Local energies of the spin-1 Heisenberg chain with single-ion anisotropy and a field along z

Each site n ∈ ℤ has a spin Sₙ of length 1 (ħ = 1), and

H = Σₙ [Sₙ·Sₙ₊₁ + (Sᶻₙ)² − Sᶻₙ].

Bound the ground-state energy per site, e, by Barta's inequality with Jastrow functions.

Bounds are rounded outwards (lower ones down, upper ones and ⟨H⟩ up). Gaps come from the printed bounds.

Turning S₁, S₃, … by π about z leaves no positive off-diagonal element. The ground state is then nonnegative, so for any ψ > 0, e is an average of the local energy Hψ/ψ per site over configurations, and at least its minimum. For spins of length s and z component m, put ψ = φ Π √binomial(2s, s + m). A step from m to m ± 1 then contributes s ∓ m in place of a square root. In patterns, +, 0 and − are m = 1, 0 and −1.

For φ = 1 the local energy is 1 on the repeated pattern +, −1 on 0, 3 on −, −2 on +− and −1.5 on +0+−, and a search of all patterns finds nothing lower than −2.

For φ = Πₙ u^((Sᶻₙ)²), lowering Sᶻₙ and raising Sᶻₙ₊₁ multiplies φ by u^(−2Sᶻₙ + 2Sᶻₙ₊₁ + 2) (with the values before the move).

pattern | local energy | at u = 6/5
+ | 1 | 1.0000
0 | −u² | −1.4400
− | 3 | 3.0000
+0 | −1 | −1.0000
+− | −2u⁻² | −1.3889
+000 | −0.5 − 0.5u² | −1.2200

Each piece of the local energy depends on at most two consecutive spins, so a configuration is a path through overlapping words, and the lowest is a cycle. The table shows a few, including the lowest from a search of them all, the pattern 0, so e ≥ −1.44. In units of 1/450, the pieces that depend on a word's last spin and on none later add up to 450 on ++, −450 on +0, −175 on +−, −450 on 0+, −648 on 00, 450 on 0−, −1075 on −+, −450 on −0, 1350 on −−. With V equal to 0 on +, 0 on 0, −427 on −, adding V(word without its first spin) − V(word without its last) brings each to −648 or more.

For φ = Πₙ u^((Sᶻₙ)²) v^(SᶻₙSᶻₙ₊₁), lowering Sᶻₙ and raising Sᶻₙ₊₁ multiplies φ by u^(−2Sᶻₙ + 2Sᶻₙ₊₁ + 2) v^(−Sᶻₙ₋₁ + Sᶻₙ − Sᶻₙ₊₁ + Sᶻₙ₊₂ − 1).

pattern | local energy | at u = 6/7, v = 5/7
+ | 1 | 1.0000
0 | −u²v⁻¹ | −1.0286
− | 3 | 3.0000
+0 | −v | −0.7143
+000 | −0.5 − 0.25(u²v⁻² + u²) | −1.0437
+000+− | −(2/3)u⁻²v² − (1/3)v − (1/6)(u²v⁻² + u²) | −1.06351
++−0+0− | 1/7 − (4/7)u⁻² − (2/7)v⁻¹ | −1.0349

With words of four spins, the search finds no cycle below the pattern +000+−, so e ≥ −1.0636.

For φ = Πₙ u^((Sᶻₙ)²) v^(SᶻₙSᶻₙ₊₁) w^(SᶻₙSᶻₙ₊₂), lowering Sᶻₙ and raising Sᶻₙ₊₁ multiplies φ by u^(−2Sᶻₙ + 2Sᶻₙ₊₁ + 2) v^(−Sᶻₙ₋₁ + Sᶻₙ − Sᶻₙ₊₁ + Sᶻₙ₊₂ − 1) w^(−Sᶻₙ₋₂ + Sᶻₙ₋₁ − Sᶻₙ₊₂ + Sᶻₙ₊₃).

pattern | local energy | at u = 10/13, v = 3/5, w = 23/25
+ | 1 | 1.0000
0 | −u²v⁻¹ | −0.9862
− | 3 | 3.0000
+0 | −vw⁻² | −0.7089
+− | −2u⁻²v³w⁻⁴ | −1.0191
++−− | 1 − u⁻²v⁻¹w⁴ | −1.0178
+000 | −0.5 − 0.25(u²v⁻²w² + u²w⁻²) | −1.0226
+0000 | −0.4 − 0.2(u²v⁻²w + u²v⁻¹ + u²w⁻¹) | −1.02831

With words of six spins, the search finds no cycle below the pattern +0000, so e ≥ −1.0284.

A matrix-product state of bond dimension 32 gives e ≤ −0.937. Each row below optimizes one factor for every product of z components of its type, but for the conserved total, whose factor affects only ⟨H⟩ and is tuned for that. The factors printed above were simplified, so a row of the same type can do better. A gap is the distance to −0.937 as a fraction of that bound's depth below the infinite-temperature energy of 2/3.

products | factors | e ≥ | gap | some lowest patterns | ⟨H⟩ in ψ | time without ⟨H⟩
one site | 1 | −1.415 | 30% | 0, +− | −0.493 | 0.01 s
pairs, distance ≤ 1 | 2 | −1.052 | 7.2% | +000, +000+−, ++−0+0− | −0.834 | 0.01 s
pairs, distance ≤ 2 | 3 | −1.027 | 5.6% | ++−−, +0000, ++0−0++−− | −0.877 | 0.03 s
pairs, distance ≤ 3 | 4 | −1.004 | 4.2% | +++−−, ++−+−, +0000 | −0.901 | 0.06 s
pairs, distance ≤ 4 | 5 | −0.993 | 3.5% | +00000, ++++−−−, ++−++−− | not computed | 0.6 s
degree ≤ 4, distance ≤ 2 | 13 | −1.006 | 4.3% | +0000, +0+−+−, +000+− | −0.874 | 0.1 s
degree ≤ 4, distance ≤ 3 | 26 | −0.987 | 3.1% | +++−−, ++00−, ++0−0 | −0.892 | 0.7 s

So local energies and that state give −0.987 ≤ e ≤ −0.937. The lower bound comes from the optimized factors of the row “degree ≤ 4, distance ≤ 3”, by a separate certificate that is not printed. For comparison, locally translation-invariant density matrices on five spins give e ≥ −0.987 (0.3 s).